Seven quantum particles joined as a network of 12 bonds: bounds from springs

Seven distinguishable particles of mass 1, except that number 5 has mass 4, move in the two-dimensional continuum at zero total momentum. They are bonded along 15, 16, 17, 24, 26, 27, 34, 35, 46, 47, 56, 67, and H = Σpᵢ²/2mᵢ + Σ_bonds v(r), with ħ = 1. Bound the ground-state energy E for v = −1/r and v = r^(3/2).

Bounds are rounded outwards (lower ones down, upper ones up), and the constants in their formulas in the safe direction. Percentages come from the printed numbers.

If the kinetic energy is at least Σap², with each p conjugate to its bond, then E is at least the sum of the lowest levels e(a) of ap² + v. The naive split divides each particle's 1/2m equally among its bonds. Any springs kr²/2 on the bonds give a split that wastes nothing: if their ground state has ⟨r²⟩ = D on a bond, then a = kD²/2 and p = Σₗ⟨rₗ·r⟩pₗ/⟨r²⟩ (optimized Hall–Post). In the tables D, a and e are rounded down in turn, and sums count each bond of a row. For k = 1 the normal modes' z = ω² solve 4z⁶ − 87z⁵ + 748z⁴ − 3217z³ + 7194z² − 7794z + 3130 = 0, and are 0.958, 1.85, 2.98, 4.67, 5.29, 6.01, so Σω = ΣD ≈ 10.98.
bonds | naive a | D | a
15 | 1/6 + 1/24 = 5/24 | 0.800316 | 0.320252
16 | 1/6 + 1/10 = 4/15 | 0.934048 | 0.436222
17 | 1/6 + 1/8 = 7/24 | 0.987448 | 0.487526
24 | 1/6 + 1/8 = 7/24 | 0.965983 | 0.466561
26 | 1/6 + 1/10 = 4/15 | 0.934495 | 0.436640
27 | 1/6 + 1/8 = 7/24 | 0.960870 | 0.461635
34 | 1/4 + 1/8 = 3/8 | 1.104354 | 0.609798
35 | 1/4 + 1/24 = 7/24 | 0.899742 | 0.404767
46 | 1/8 + 1/10 = 9/40 | 0.884443 | 0.391119
47 | 1/8 + 1/8 = 1/4 | 0.920762 | 0.423901
56 | 1/24 + 1/10 = 17/120 | 0.720115 | 0.259282
67 | 1/10 + 1/8 = 9/40 | 0.863142 | 0.372507

For v = −1/r, scaling gives e(a) = −1/a. The best springs obey k ∝ 1/D^(3/2), solved by iteration (0.06 s) and rounded.
bond | naive e | e at k = 1 | tuned k | D | a | e
15 | −4.800 | −3.123 | 0.81 | 0.9447 | 0.3614 | −2.768
16 | −3.750 | −2.293 | 0.58 | 1.1804 | 0.4040 | −2.476
17 | −3.429 | −2.052 | 0.48 | 1.3446 | 0.4339 | −2.305
24 | −3.429 | −2.144 | 0.44 | 1.4213 | 0.4444 | −2.251
26 | −3.750 | −2.291 | 0.5 | 1.3049 | 0.4256 | −2.350
27 | −3.429 | −2.167 | 0.45 | 1.3922 | 0.4360 | −2.294
34 | −2.667 | −1.640 | 0.32 | 1.7524 | 0.4913 | −2.036
35 | −3.429 | −2.471 | 0.49 | 1.3214 | 0.4277 | −2.339
46 | −4.445 | −2.557 | 0.56 | 1.2113 | 0.4108 | −2.435
47 | −4.000 | −2.360 | 0.49 | 1.3144 | 0.4232 | −2.363
56 | −7.059 | −3.857 | 1 | 0.8202 | 0.3363 | −2.974
67 | −4.445 | −2.685 | 0.6 | 1.1519 | 0.3980 | −2.513
Summing over bonds gives E ≥ −48.632 (naive), −29.640 (k = 1) and −29.104 (tuned k). Parabolas α + 3.27 kr²/2 that touch v lie above it, so envelope theory gives Σα + Σω ≤ −21.814 + 8.042 × √3.27, and E ≤ −7.271. A Gaussian with variances sD has ⟨H⟩ ≤ 2.0105/s − 13.554/√s, so E ≤ −22.843 at s = 0.088. Write it as exp(−ρ²/4s). Any function of this hyperradius ρ sees at most −0.67017∇² − 43.944/ρ in 12 dimensions, the operator that reproduces those terms, so E ≤ −23.813.
Thus −29.104 ≤ E ≤ −23.813. Relative to the best upper bound, the three splits fall short by 104%, 24% and 22%, and the envelope misses by 69%. Tuning the springs closes 9% of the gap left at k = 1.

For v = r^(3/2), scaling gives e(a) ≥ 1.88446 a^(3/7). The best springs obey k ∝ 1/D^(1/4), solved by iteration (0.06 s) and rounded.
bond | naive e | e at k = 1 | tuned k | D | a | e
15 | 0.962 | 1.156790 | 0.97 | 0.817884 | 0.324433 | 1.163239
16 | 1.069 | 1.320613 | 0.93 | 0.962313 | 0.430611 | 1.313307
17 | 1.111 | 1.385069 | 0.92 | 1.022841 | 0.481253 | 1.377403
24 | 1.111 | 1.359222 | 0.92 | 1.003391 | 0.463125 | 1.354923
26 | 1.069 | 1.321156 | 0.93 | 0.966633 | 0.434486 | 1.318359
27 | 1.111 | 1.353053 | 0.93 | 0.995780 | 0.461083 | 1.352359
34 | 1.237 | 1.524487 | 0.89 | 1.157772 | 0.596494 | 1.510143
35 | 1.111 | 1.278928 | 0.94 | 0.932016 | 0.408267 | 1.283656
46 | 0.994 | 1.260265 | 0.95 | 0.911639 | 0.394765 | 1.265287
47 | 1.040 | 1.304497 | 0.94 | 0.952098 | 0.426050 | 1.307327
56 | 0.815 | 1.056687 | 1 | 0.731778 | 0.267749 | 1.071340
67 | 0.994 | 1.234205 | 0.95 | 0.888932 | 0.375345 | 1.238226
Summing over bonds gives E ≥ 12.624 (naive), 15.554972 (k = 1) and 15.555569 (tuned k). Parabolas α + 1.74 kr²/2 that touch v lie above it, so envelope theory gives Σα + Σω ≤ 2.331 + 10.622 × √1.74, and E ≤ 16.343. A Gaussian with variances sD has ⟨H⟩ ≤ 2.65533/s + 17.7617 s^(3/4), so E ≤ 15.572 at s = 0.398. Functions of its hyperradius see at most −0.885110∇² + 2.79760 ρ^(3/2) in 12 dimensions, so E ≤ 15.568.
Thus 15.555569 ≤ E ≤ 15.568. Relative to the best upper bound, the three splits fall short by 19%, 0.084% and 0.080%, and the envelope misses by 5.0%. Tuning the springs closes 5% of the gap left at k = 1.